Is there a gap in a qutrit chain with the moves 01 ↔ 10 and 02 ↔ 11 ↔ 20?

Each site of an infinite chain has the states |0⟩, |1⟩, |2⟩, and H = Σhᵢ, where hᵢ acts on 2 consecutive sites as P₁ + P₂, with orthogonal projectors on
P₁: 2|01⟩ + |10⟩
P₂: 2|02⟩ − 3|11⟩ + |20⟩
Bound Δ, the infimum of the positive spectrum over all finite defects and domain walls between zero-energy states.

All bounds are rounded outwards (lower ones down, upper ones up). The percentage width comes from the printed bounds, as does the percentage after “at least”, which is rounded down.

The moves conserve the count N(1) + 2N(2). Up to period 3, the repeating patterns on which no term acts are 0, 2, 12 and 122.

Upper bounds. H maps a finite defect in such patterns only to other shapes and positions of it, and any positive level among these is at least Δ (z is the Bloch phase per step, tried at ±1). A search of hundreds of defects for low levels gave these examples:
- …222 0 222… and …222 11 222… form a closed class, which travels in steps of 1. On it 14H = [[5+2z+2z⁻¹,−3−6z⁻¹], [−3−6z,9]]. At z = −1 there is 1 zero mode, and the next level is 5/7.
- …000 1 000… only hops, in steps of 1. On it 5H = 5 + 2z + 2z⁻¹. At z = −1 this is 1/5.
- …000 2 000… reaches more than 1000 shapes. Keeping 3, 10, 40, 200, 1000 of them, always adding the narrowest neighbour (widths up to 3, 10, 40, 200, 1000), and minimizing ⟨H²⟩/⟨H⟩, which ignores zero modes, gives Δ ≤ 0.0428, 0.0428, 0.0428, 0.0428, 0.0428, the last at z = −1.

On 3 sites, h₁+h₂ splits the strings on which it acts into connected classes:
001 010 100: [[4,2,0], [2,5,2], [0,2,1]]/5, eigenvalues 0, 3/5, 7/5
002 011 020 101 110 200: [[20,−30,10,0,0,0], [−30,101,−15,28,0,0], [10,−15,25,0,−30,10], [0,28,0,70,28,0], [0,0,−30,28,59,−15], [0,0,10,0,−15,5]]/70, characteristic polynomial x²(2450x⁴ − 9800x³ + 12683x² − 5766x + 531), eigenvalues 0 (×2), 0.122, 0.772, 1.23, 1.88
012 021 102 111 120 201 210: [[56,0,28,0,0,0,0], [0,20,0,−30,0,10,0], [28,0,34,−30,10,0,0], [0,−30,−30,90,−15,−15,0], [0,0,10,−15,5,0,0], [0,10,0,−15,0,61,28], [0,0,0,0,0,28,14]]/70, characteristic polynomial x³(70x² − 95x + 21)(70x² − 185x + 111), eigenvalues 0 (×3), 0.278, 0.921, 1.08, 1.72
022 112 202 211 220: [[4,−6,2,0,0], [−6,9,−3,0,0], [2,−3,5,−6,2], [0,0,−6,9,−3], [0,0,2,−3,1]]/14, eigenvalues 0 (×3), 6/7, 8/7

Lower bounds. Let εₘ be the least nonzero level of m consecutive terms with open ends. Terms more than 1 apart commute, so their products are ≥ 0, and ‖h‖ ≤ 1. Squaring the block and adding its translates, as Knabe did, then gives Δ ≥ (mεₘ − 1)/(m − 1), which no length below makes positive. More flexibly, a semidefinite program makes Σᵢⱼhᵢhⱼ/(m − |i − j|) − γΣhᵢ/m + Y⊗1 − 1⊗Y ≥ 0 on the block, where Y acts on the excited states of m − 1 terms, within each class of strings that they connect. Over all translates Y cancels and only distant products are missing, so H² ≥ γH and Δ ≥ γ.
m | largest matrix | εₘ ≥ | in the class of | unknowns in Y | γ | seconds
2 | 7 | 0.1216 | 002 | 2 | fails (≈ −0.65) | 0.01
3 | 19 | 0.0853 | 0012 | 26 | fails (≈ −0.083) | 0.02
4 | 51 | 0.0681 | 00122 | 289 | 0.0282 | 0.2
5 | 141 | 0.0612 | 000222 | 2952 | 0.0386 | 8

What mattered at m = 4. Each version of that inequality is limited by a worst block state (uncertified), whose products at distance 0, 1, … add up to about the best γ, in units of its energy. With Y = 0 it has 12, 37, 38, 13% of its energy on successive terms, whereas Y forces equal shares.
version | % of its energy in the leading parts of h | products by distance | γ
Y = 0 | P₁: 57, P₂: 43 | 1.000, −1.225, 0.005, ≈0 | none
no products beyond distance 1 | P₂: 52, P₁: 48 | 1.000, −1.268 | none
full | P₂: 58, P₁: 42 | 1.0000, −1.0649, 0.0923, 0.0009 | 0.0282

So 0.0386 ≤ Δ ≤ 0.0428, a width of 9.8% of the upper bound. The level ε₅ exceeds Δ by at least 42%.